Four charged spinless bosons on a sphere around a monopole

Four charged spinless bosons move on a continuous sphere of radius R = 1.5 bohr, pierced evenly by four flux quanta (all Landau levels, no Zeeman term). In units of R and ħ²/mR², and with kinetic momenta π, H = Σ½πᵢ² + ΣV over six pairs, with V = 1.5/r along the chord r. E is the lowest level with L = 0.

Bounds are rounded outwards (lower ones down, upper ones up). Gaps come from the printed numbers.

Shells l = 2, 3, 4, 5, … have energies 1, 4, 8, 13, … This symmetry first occurs in the configuration (2)⁴, and has 1, 1, 3, 1, 2, 2, 3, … multiplets at kinetic energies 4, 7, 10, 11, 14, 16, 17, … So r ≤ 2 gives E ≥ 4 + 6 × 0.75 = 8.5.

In Legendre polynomials 1/r = ΣPₖ and r = 4/3 − (4/5)P₁ − (4/21)P₂ − (4/45)P₃ − (4/77)P₄ − … By exchange symmetry and angular momentum J, that state and the first of some other symmetries have these numbers of pairs.
pair | J | ⟨1/r⟩ = ⟨P₀⟩ + ⟨P₁⟩ + … | ⟨r⟩ | L = 0 | L = 5 | L = 6 | L = 8
(2)², symmetric | 0 | 1 − 2/3 + 2/7 − 1/14 + 1/126 = 5/9 | 20/11 | 14/5 | 0 | 0 | 0
(2)², symmetric | 2 | 1 − 1/3 − 3/49 + 2/49 + 1/441 = 286/441 | 2600/1617 | 8/7 | 3 | 15/7 | 0
(2)², symmetric | 4 | 1 + 4/9 + 4/49 + 1/196 + 1/15876 ≈ 1.5312 | 0.96177 | 72/35 | 3 | 27/7 | 6
For L = 0, first order is 4 + 1.5 × (1.5556 + 0.7412 + 3.1499), so E ≤ 12.171. Bazley's V ≥ Π(ΠV⁻¹Π)⁻¹Π, with Π projecting on this configuration, puts 1/⟨r⟩ for ⟨1/r⟩, giving 4 + 1.5 × (1.5400 + 0.7108 + 2.1389) ≈ 10.585, but the untouched levels start at 7, so only that much is proved.

Projecting V + c on all products under a kinetic cut leaves the others above cut − 6c. For example 1/(V + 2.7) ≈ 0.252 − 0.0607P₁ − 0.0377P₂ − 0.0257P₃ − … Against Rayleigh–Ritz there, relative to the Coulomb shift 7.44:
cut | multiplets | c | lower | upper | gap | time
10 | 2 | 0 | 10.000 | 11.707 | 23% | 20 ms
16 | 8 | 0.7 | 11.222 | 11.485 | 3.5% | 0.099 s
20 | 18 | 1.4 | 11.271 | 11.456 | 2.5% | 0.27 s
28 | 38 | 2.7 | 11.306 | 11.443 | 1.8% | 1.6 s
At the last cut c = 0 would give 11.261. Altogether 11.306 ≤ E ≤ 11.443. In the trial state's main configurations, the projected (and trial) state has weight 0.913 (0.879) in (2)⁴, 0.067 (0.091) in (2)³(3), 0.012 (0.016) in (2)²(3)², 0.004 (0.005) in (2)³(4) and 0.003 (0.005) in (2)²(3)(4), and its pairs average P₁ ≈ −0.234 (−0.236), P₂ ≈ 0.063 (0.049) and P₃ ≈ −0.045 (−0.051).

The same method encloses those other symmetries' lowest levels.
symmetry | first in | first order | lowest level | against E
L = 5 | (2)⁴ | 4 + 1.5 × (1.9456 + 4.5936) ≈ 13.809 | [12.22, 12.41] | 0.777 to 1.104 above
L = 6 | (2)⁴ | 4 + 1.5 × (1.3897 + 5.9061) ≈ 14.944 | [13.00, 13.26] | 1.557 to 1.954 above
L = 8 | (2)⁴ | 4 + 1.5 × (9.1872) ≈ 17.781 | [14.28, 14.55] | 2.837 to 3.244 above